Replacing the long-range repulsion in an acyclic C₁₂H₁₄ hydrocarbon by a short-range lower bound

The molecule is C₁₂H₁₄, with the SMILES C=CC=CC(=C)C(=C)C=CC=C. Its 12 carbons, numbered in that order, have one π orbital each, and the 11 bonds are 1–2–3–4–5–6, 7–8, 9–10–11–12, 5–7 and 7–9. The Hamiltonian is H = −t Σ hᵢⱼ + U Σ nᵢ↑nᵢ↓ + Σ Vᵢⱼ(nᵢ − 1)(nⱼ − 1), where hᵢⱼ = Σσ (c†ᵢσ cⱼσ + h.c.) hops along a bond. Here t = 2.4 eV and U = 8 eV. The geometry is idealized as flat, with bonds of 1.4 Å and 120° angles; 1–2–3–4, 2–3–4–5, 3–4–5–7, 4–5–7–9, 5–7–9–10, 7–9–10–11 and 9–10–11–12 are trans. The last sum has each pair of atoms once. At r Å apart, Vᵢⱼ is the screened form U/(2√(1 + 0.6117r²)) rounded to 0.01 eV, which at the shortest distances gives 2.70 eV at 1.40 Å, 1.87 eV at 2.42 Å and 1.66 eV at 2.80 Å.

E₀ is the lowest energy of this finite Pariser–Parr–Pople model with 12 π electrons. How much of the repulsion can a short-range model keep, while staying below it as an operator?

Bounds are rounded outwards (lower ones down, upper ones up), and the uniform repulsion W is rounded down. Errors come from the printed numbers.

Up to one-body terms the repulsion is ½Σᵢⱼ Vᵢⱼnᵢnⱼ, with Vᵢᵢ = U. Its rows for inequivalent atoms are:
atom 1: 8.00, 2.70, 1.87, 1.31, 1.02, 0.98, 0.82, 0.78, 0.69, 0.59, 0.52, 0.46
atom 2: 2.70, 8.00, 2.70, 1.87, 1.31, 1.16, 1.02, 0.98, 0.82, 0.69, 0.59, 0.52
atom 3: 1.87, 2.70, 8.00, 2.70, 1.87, 1.66, 1.31, 1.16, 1.02, 0.82, 0.69, 0.59
atom 4: 1.31, 1.87, 2.70, 8.00, 2.70, 1.87, 1.87, 1.66, 1.31, 1.02, 0.82, 0.69
atom 5: 1.02, 1.31, 1.87, 2.70, 8.00, 2.70, 2.70, 1.87, 1.87, 1.31, 1.02, 0.82
atom 6: 0.98, 1.16, 1.66, 1.87, 2.70, 8.00, 1.87, 1.31, 1.66, 1.16, 0.98, 0.78

Put xᵢ = nᵢ − 1, so that Σxᵢ = 0; all eigenvalues below are on such neutral vectors. If V − W is positive semidefinite on them, dropping ½x·(V − W)x can only lower the energy. This is Onsager's argument, and it leaves the repulsion W and a one-body potential. The simpler model's ground state, tried in the full H, also gives an upper bound. A uniform on-site W can be as large as V's least eigenvalue, 4.634 eV, whose charge pattern is (0.01, −0.06, 0.17, −0.32, 0.56, −0.23, −0.56, 0.23, 0.32, −0.17, 0.06, −0.01). With W = 4.63 eV, the dropped term's mean in H's numerical ground state is spread over V's eigenvectors as follows.

eigenvalue v | ⟨x²⟩ along it | ½(v − 4.63)⟨x²⟩
4.634 | 0.5545 | 0.001
4.840 | 0.5456 | 0.057
4.934 | 0.4942 | 0.075
5.094 | 0.4569 | 0.106
5.409 | 0.4441 | 0.173
5.502 | 0.4193 | 0.183
6.281 | 0.2031 | 0.168
6.568 | 0.2193 | 0.213
7.290 | 0.1150 | 0.153
9.535 | 0.0844 | 0.207
11.975 | 0.0235 | 0.086

A small semidefinite program then chooses, for each of three ranges, a W that is positive semidefinite on neutral vectors and makes that mean nearly least, and V − W ⪰ 0 is checked exactly after rounding. The table has one entry of each symmetry class where some W isn't 0.

atom or pair | V | W on-site | W up to one bond | W up to two bonds
1 | 8.00 | 5.88 | 6.30 | 7.18
2 | 8.00 | 4.33 | 5.58 | 6.89
3 | 8.00 | 4.78 | 5.27 | 6.17
4 | 8.00 | 4.80 | 5.39 | 5.47
5 | 8.00 | 4.23 | 5.24 | 5.81
6 | 8.00 | 5.38 | 5.61 | 5.91
1–2 | 2.70 | 0 | 0.76 | 1.80
2–3 | 2.70 | 0 | 0.29 | 1.33
3–4 | 2.70 | 0 | 0.32 | 0.64
4–5 | 2.70 | 0 | 0.38 | 0.53
5–6 | 2.70 | 0 | 0.26 | 0.68
5–7 | 2.70 | 0 | 0.35 | 0.80
1–3 | 1.87 | 0 | 0 | 0.73
2–4 | 1.87 | 0 | 0 | 0.27
3–5 | 1.87 | 0 | 0 | 0.10
4–6 | 1.87 | 0 | 0 | −0.06
4–7 | 1.87 | 0 | 0 | 0.12
5–8 | 1.87 | 0 | 0 | 0.20

Each interacting model's energy is certified by Barta's inequality in Lieb's cone of spin-reflection-positive states, in about 5.3 s. The best determinant found, which breaks spin symmetry with |n↑ − n↓| up to 0.69, gives −18.960 eV, which is 2.501 eV above the last row's upper bound. Errors are measured from that bound, as shares of this correlation energy.

W | largest eigenvalue of V − W | dropped term's mean in H's state | Σ⟨nᵢ↑nᵢ↓⟩ in the simpler model | E₀ ≥ | E₀ ≤ | lower bound's error
none (Hartree) | 11.98 | 9.663 | 3.00 | −34.450 | −17.943 | 519%
uniform on-site | 7.35 | 1.422 | 1.96 | −22.999 | −21.331 | 61%
on-site | 7.12 | 1.051 | 1.90 | −22.590 | −21.374 | 45%
up to one bond | 5.64 | 0.490 | 1.84 | −21.976 | −21.435 | 21%
up to two bonds | 3.33 | 0.261 | 1.81 | −21.729 | −21.455 | 11%
all of V | 0.00 | 0.000 | 1.78 | −21.462 | −21.461 | –

Cutting V off in the fluctuations x, while keeping the one-body potential, isn't safe. Taking U alone or U and the bonds' Vᵢⱼ as W leaves least eigenvalues of −3.37 and −3.71 eV in V − W, and gives energies of about −17.476 and −21.295 eV, both above E₀.